A sum of squares for the XY model on a star with four arms

Each site has a spin ½ with Pauli matrices X, Y, Z, and a string is a product of these. Enclose the lowest eigenvalue E₀ of
  (a) H = −3X₁X₂ − 3X₁X₃ − 3X₁X₄ − 3X₁X₅ − Y₁Y₂ − Y₁Y₃ − Y₁Y₄ − Y₁Y₅
  (b) H = X₁X₂ + X₁X₃ + X₁X₄ + X₁X₅ + Y₁Y₂ + Y₁Y₃ + Y₁Y₄ + Y₁Y₅

Bounds are rounded outwards (lower ones down, upper ones up). Unless stated otherwise, percentages come from the rounded numbers as printed.

(a) Giving each term its own lowest eigenvalue, E₀ ≥ −16. The aim is to write the energy as a constant plus squares A†A, whose means cannot be negative. H is unchanged by the site permutations (2 3 4 5) and (2 3). Average the ground state over the group that these generate, and write ≃ between operators that then have equal means. Then H ≃ −12X₁X₂ − 4Y₁Y₂. In A†A, two strings with real coefficients leave a cross term only if they commute, and a relative factor i reverses that. Take
  A₁ = 6 − 10X₁X₂ − 2Y₁Y₄ + 2iZ₁X₂Y₃ + iZ₁Y₃X₄ − 2iZ₁Y₃X₅ − 2X₂X₄ + 5X₂X₅
    A₁†A₁ = 178 − 120X₁X₂ − 24Y₁Y₄ − 20X₂X₄ + 52X₂X₅ − 40Y₁Y₃ − 20Y₁X₂Y₃X₄ + 40Y₁X₂Y₃X₅ + 40X₁X₄ − 100X₁X₅ + 8X₁X₂Y₃Y₄ − 8X₁Y₃Y₄X₅ − 20Y₁X₂Y₄X₅ − 24X₄X₅ ≃ 178 − 180X₁X₂ − 64Y₁Y₂ + 8X₂X₃
Let W = A₁†A₁, and compare it with the energy term by term:
operator | coefficient in W | in 16H
X₁X₂ | −180 | −192
Y₁Y₂ | −64 | −64
X₂X₃ | 8 | 0
1 | 178 | 0
So 16H ≃ W − 178 − 12X₁X₂ − 8X₂X₃. As ⟨W⟩ ≥ 0 and no string's mean exceeds 1 in size, E₀ ≥ (−178 − 12 − 8)/16 = −99/8 = −12.375.

For an upper bound, take these blocks side by side (unnormalized, with Z = 1 on ↑):
  4|↑↑↑⟩ + 5|↑↑↓⟩ + 5|↑↓↑⟩ + 5|↑↓↓⟩ + 5|↓↑↑⟩ + 5|↓↑↓⟩ + 5|↓↓↑⟩ + 4|↓↓↓⟩ on sites 1, 3 and 4, with ⟨X₁⟩ = ⟨X₁X₃⟩ = ⟨X₁X₄⟩ = 90/91, ⟨Y₁⟩ = 0, ⟨Y₁Y₃⟩ = ⟨Y₁Y₄⟩ = 10/91
  |↑⟩ + |↓⟩ on site 2, with ⟨X₂⟩ = 1, ⟨Y₂⟩ = 0
  |↑⟩ + |↓⟩ on site 5, with ⟨X₅⟩ = 1, ⟨Y₅⟩ = 0
A term's mean is the product of its parts' means in the blocks. This gives ⟨H⟩ = −3·(90/91) − 3·(90/91) − 3·(90/91) − 3·(90/91) − 10/91 − 10/91 = −1100/91 ≤ −12.0879.

Hence −12.375 ≤ E₀ ≤ −12.0879, a gap of 2.4% of the trial energy's depth below the spectrum's mean (at 0). Numerically (uncertified) E₀ ≈ −12.2261, so the lower bound has 52% of the slack.

(b) Term by term, E₀ ≥ −8. Average as before. Then H ≃ 4X₁X₂ + 4Y₁Y₂. Take
  A₁ = 3Z₁Y₂X₄ − 3Z₁Y₃X₄ + 3Z₁X₂Y₅ − 3Z₁X₃Y₅ + 3iX₂X₄ − 3iX₃X₄ − 2iY₂Y₄ + 2iY₃Y₄
    A₁†A₁ = 62 − 26Y₂Y₃ − 18Y₂X₃X₄Y₅ + 18Z₁Z₂ + 24Z₁Z₄ − 24Z₁Y₂Y₃Z₄ − 18X₂Y₃X₄Y₅ + 18Z₁Z₃ − 36X₂X₃ + 12Z₁Z₂Y₄Y₅ + 12Z₁Z₃Y₄Y₅ + 12Z₂Z₄ + 12Z₃Z₄ ≃ 62 − 26Y₂Y₃ − 36Y₂Y₃X₄X₅ + 60Z₁Z₂ − 36X₂X₃ + 24Z₂Z₃
  A₂ = 5Z₁X₂Y₃ + Z₁Y₂X₄ − 3Z₁X₂Y₄ − 4Z₁Y₃X₅ + 3Z₁Y₄X₅ − Z₁X₄Y₅
    A₂² = 61 − 54Y₃Y₄ − 58X₂X₅ + 54X₂Y₃Y₄X₅ − 10X₂Y₃X₄Y₅ − 6Z₂Z₄ − 8Y₂Y₃X₄X₅ − 2Y₂Y₅ − 6Z₄Z₅ ≃ 61 − 56Y₂Y₃ − 58X₂X₃ + 36Y₂Y₃X₄X₅ − 12Z₂Z₃
  A₃ = 8X₁ + 2X₂ + 2X₃ + 3X₅ + 2iZ₁Y₂ + iZ₁Y₃ − 2iY₁Z₄ + iY₁Z₅ + 4iZ₁Y₅
    A₃†A₃ = 107 + 32X₁X₂ + 32X₁X₃ + 56X₁X₅ + 32Y₁Y₂ + 16Y₁Y₃ + 32Z₁Z₄ − 40Z₁Z₅ + 70Y₁Y₅ + 8X₂X₃ + 12X₂X₅ − 8Z₁Z₂ + 12X₃X₅ − 4Z₁Z₃ + 4Y₂Y₃ + 16Y₂Y₅ + 8Y₃Y₅ − 4Z₄Z₅ ≃ 107 + 120X₁X₂ + 118Y₁Y₂ − 20Z₁Z₂ + 32X₂X₃ + 28Y₂Y₃ − 4Z₂Z₃
Let W = A₁†A₁ + A₂² + 3A₃†A₃:
operator | in W | in 90H
X₁X₂ | 3·120 = 360 | 360
Y₁Y₂ | 3·118 = 354 | 360
Y₂Y₃ | −26 − 56 + 3·28 = 2 | 0
Y₂Y₃X₄X₅ | −36 + 36 = 0 | 0
Z₁Z₂ | 60 + 3·(−20) = 0 | 0
X₂X₃ | −36 − 58 + 3·32 = 2 | 0
Z₂Z₃ | 24 − 12 + 3·(−4) = 0 | 0
1 | 62 + 61 + 3·107 = 444 | 0
So 90H ≃ W − 444 + 6Y₁Y₂ − 2Y₂Y₃ − 2X₂X₃. Thus E₀ ≥ (−444 − 6 − 2 − 2)/90 = −227/45 ≥ −5.0445.

For an upper bound, start from the uniform mixture with X₁X₂ = X₁X₃ = X₁X₄ = X₁X₅ = −1. With c = cos θ and s = sin θ, U = exp(iθG/2) has U†PU = cP + i·sPG if P anticommutes with G. Apply U in turn for
  G = Z₁X₂Y₅, c₁ = 24/25, s₁ = −7/25
  G = Z₁Y₃X₅, c₂ = 24/25, s₂ = −7/25
  G = Z₁Y₂X₃, c₃ = 24/25, s₃ = −7/25
  G = Z₁X₃Y₄, c₄ = 24/25, s₄ = −7/25
Only products of the fixed strings have nonzero means in the starting state, so ⟨X₁X₂⟩ = −c₁c₂c₄ = −13824/15625, ⟨X₁X₃⟩ = −c₁c₃c₄ = −13824/15625, ⟨X₁X₄⟩ = −c₁c₂c₃ = −13824/15625, ⟨X₁X₅⟩ = −c₂c₃c₄ = −13824/15625, ⟨Y₁Y₂⟩ = c₁s₃c₄ = −4032/15625, ⟨Y₁Y₃⟩ = s₂ = −7/25, ⟨Y₁Y₄⟩ = c₁c₃s₄ = −4032/15625, ⟨Y₁Y₅⟩ = s₁c₃c₄ = −4032/15625. This gives ⟨H⟩ = −13824/15625 − 13824/15625 − 13824/15625 − 13824/15625 − 4032/15625 − 7/25 − 4032/15625 − 4032/15625 ≤ −4.5930.

Hence −5.0445 ≤ E₀ ≤ −4.5930, a gap of 9.8% of the trial energy's depth below the spectrum's mean (at 0). Numerically E₀ ≈ −4.8990, so the upper bound has 68% of the slack. Of the unrounded lower bound's slack in the ground state, in shares rounded to add up, the squares in turn hold 6%, 19%, 44%, and the leftover terms 31%.